Pairing of 15 active electrons in levels of a periodic 4×6 tight-binding lattice: quasi-spin bounds

Above two frozen levels, the model keeps six levels at ε = 0, 1, 2, 3, 4, 5 (in model units), with room for 2, 6, 2, 6, 2, 2 time-reversed pairs. Of the 15 electrons, one in level 3 stays unpaired (seniority 1), and its fixed energy 2 is left out. With p_j pairs in level j, and S₊ = Σ S_j₊ creating a pair in any state,
H = 2 p₂ + 4 p₃ + 6 p₄ + 8 p₅ + 10 p₆ − G S₊S₋, G = 0.6.
Bound the lowest energy E in this sector.

Bounds are rounded outwards (lower ones down, upper ones up), and the terms that go into them to the safe side. Gaps come from the printed numbers, unless stated otherwise.

Blocking leaves Ω = 2, 6, 1, 6, 2, 2 places for 7 pairs. The levels are quasi-spins 1, 3, 1/2, 3, 1, 1, with S_j₊S_j₋ = p_j(Ω_j − p_j + 1). The Fermi sea p = (2, 5, 0, 0, 0, 0) gives E ≤ 10 − 0.6·(2·1 + 5·2) = 2.8. The total quasi-spin is ≤ 19/2, so its Casimir gives S₊S₋ ≤ 7·13 = 91 and E ≥ 10 − 0.6·91 = −44.6. The state φ that attains 91 fills each level to 7/19, and has energy (7/19)·88 − 54.6 ≤ −22.17.

Cauchy–Schwarz. With weights w = 0.13, 0.29, 0.09, 0.28, 0.11, 0.1 of sum 1, S₊S₋ ≤ Σ S_j₊S_j₋/w_j, so H ≥ Σ f_j(p_j) with convex f_j:
f₁ = −(0.6/0.13) p(3 − p), increments −9.23, 0
f₂ = 2 p − (0.6/0.29) p(7 − p), increments −10.41, −6.28, −2.14, 2.00, 6.14, 10.28
f₃ = 4 p − (0.6/0.09) p(2 − p), increments −2.67
f₄ = 6 p − (0.6/0.28) p(7 − p), increments −6.86, −2.57, 1.71, 6.00, 10.29, 14.57
f₅ = 8 p − (0.6/0.11) p(3 − p), increments −2.91, 8.00
f₆ = 10 p − (0.6/0.1) p(3 − p), increments −2.00, 10.00
The 7 smallest increments end at −2.57 (next: −2.14) and give p = (1, 2, 1, 2, 1, 0), so E ≥ −9.231 − 16.69 − 2.667 − 9.429 − 2.91 + 0 ≥ −40.93.

Pair vibrations (RPA). Close the lowest two levels, with eight pairs and energy 12. Let b = S_j₋/√Ω_j above and S_j₊/√Ω_j below. Then b†b is at most the number of excitations and [b, b†] ≤ 1, so Bogoliubov's sum of squares for true bosons, if stable, still bounds H from below. Give the bosons the coupling 0.1, and bound the other 0.5 of G by the Casimir. The modes solve
2/z + 6/(z − 2) + 1/(4 − z) + 6/(6 − z) + 2/(8 − z) + 2/(10 − z) = 1/0.1.
At z = 3.093 the left side is at most 0.64663 + 5.48948 + 1.10254 + 2.06399 + 0.40759 + 0.28957 < 1/0.1, so this chemical potential is stable, and the roots below that are ≤ 0.174 and 3.093. Their shifts from the closed levels give the zero-point energy, and the missing pair counts at the chemical potential, so E ≥ 12 − 3.093 − (0.174 − 0) − (3.093 − 2) − 0.5·91 ≥ −37.86.

Two-level pieces. Write H as a sum of five pieces, each with one step of the spectrum and a share of G, so that E is at least the sum of their minima. With q pairs above level k, a piece is tridiagonal in q, for two quasi-spins that Perron–Frobenius makes maximal.
k | piece | quasi-spins | q | lowest ≥
1 | 2 q − 0.102 S₊S₋ | 1, 17/2 | 5 to 7 | 2.301
2 | 2 q − 0.168 S₊S₋ | 4, 11/2 | 0 to 7 | −8.641
3 | 2 q − 0.174 S₊S₋ | 9/2, 5 | 0 to 7 | −9.878
4 | 2 q − 0.108 S₊S₋ | 15/2, 2 | 0 to 4 | −8.071
5 | 2 q − 0.048 S₊S₋ | 17/2, 1 | 0 to 2 | −3.856
Piece 1 has diagonal (3.166, 4.452, 6.146) and off-diagonal −0.102·(12, √154). Shifted by −2.301, its pivots are 0.865, 0.419, 0.021 > 0.
Piece 4 has diagonal (−6.804, −4.912, −2.588, 0.168, 3.356) and off-diagonal −0.108·(√252, √360, √330, √192). Shifted by 8.071, its pivots are 1.27, 0.839, 0.479, 0.198, 0.14 > 0.
Piece 5 has diagonal (−3.696, −1.552, 0.784) and off-diagonal −0.048·(√154, 12). Shifted by 3.856, its pivots are 0.160, 0.0864, 0.80 > 0.
Summing all five, E ≥ −28.15.

Barta. No off-diagonal element of H is positive, so E is at least the least local energy Hψ/ψ of any ψ > 0. With the amplitude Π x_j^p_j on each placement of the 7 pairs, Hψ/ψ = Σ 2ε_j p_j − G[7 + (Σ p_j/x_j)(Σ (Ω_j − p_j) x_j)]. For x = 1, 0.827, 0.666, 0.578, 0.5, 0.441, the five lowest of the 241 fillings p and the highest are
(0, 0, 1, 2, 2, 2): 52 − 0.6·(7 + 13.497·9.274) ≥ −27.31
(0, 0, 0, 3, 2, 2): 54 − 0.6·(7 + 13.7255·9.362) ≥ −27.30
(0, 0, 1, 4, 2, 0): 44 − 0.6·(7 + 12.422·9) ≥ −27.28
(0, 0, 1, 5, 1, 0): 42 − 0.6·(7 + 12.153·8.922) ≥ −27.26
(0, 0, 1, 6, 0, 0): 40 − 0.6·(7 + 11.883·8.844) ≥ −27.26
(2, 2, 0, 0, 1, 2): 32 − 0.6·(7 + 10.954·7.942) ≥ −24.40
So E ≥ −27.31.

The projected BCS state (S₁₊ + 0.83 S₂₊ + 0.69 S₃₊ + 0.58 S₄₊ + 0.49 S₅₊ + 0.42 S₆₊)⁷|blocked⟩/7! has a squared norm of about 281, the t⁷ coefficient of (1 + t)² (1 + 0.6889 t)⁶ (1 + 0.4761 t) (1 + 0.3364 t)⁶ (1 + 0.2401 t)² (1 + 0.1764 t)². It has ⟨p⟩ ≈ 1.15, 2.86, 0.381, 1.79, 0.460, 0.357 and, from unrounded values, Σ 2ε_j⟨p_j⟩ ≤ 25.24522 and ⟨S₊S₋⟩ ≥ 85.18358, so E ≤ 25.24522 − 0.6·85.18358 ≤ −25.8649. Barta's least and greatest local energies Hψ/ψ for a converged ψ > 0 (241 components, 30 ms) give −25.8682 ≤ E ≤ −25.8681, with ⟨p⟩ ≈ 1.15, 2.87, 0.381, 1.78, 0.460, 0.359. That upper bound is a gain of 28.6681 on the sea, of which this projected state misses 0.011%.

The column G = 0.6 gives the gap from each lower bound above to −25.8681, as a share of that gain. The other two use their own gains, and retuned, unrounded bounds.
method | G = 0.15 | G = 0.6 | G = 2.4 | time
Casimir | 697% | 65% | 13% | <1 ms
Cauchy–Schwarz | 171% | 53% | 40% | 70 ms
bosons | 241% | 42% | 8.7% | 0.2 s
two-level pieces | 88% | 8.0% | 0.41% | 0.1 s
Barta | 101% | 5.0% | 0.23% | 60 ms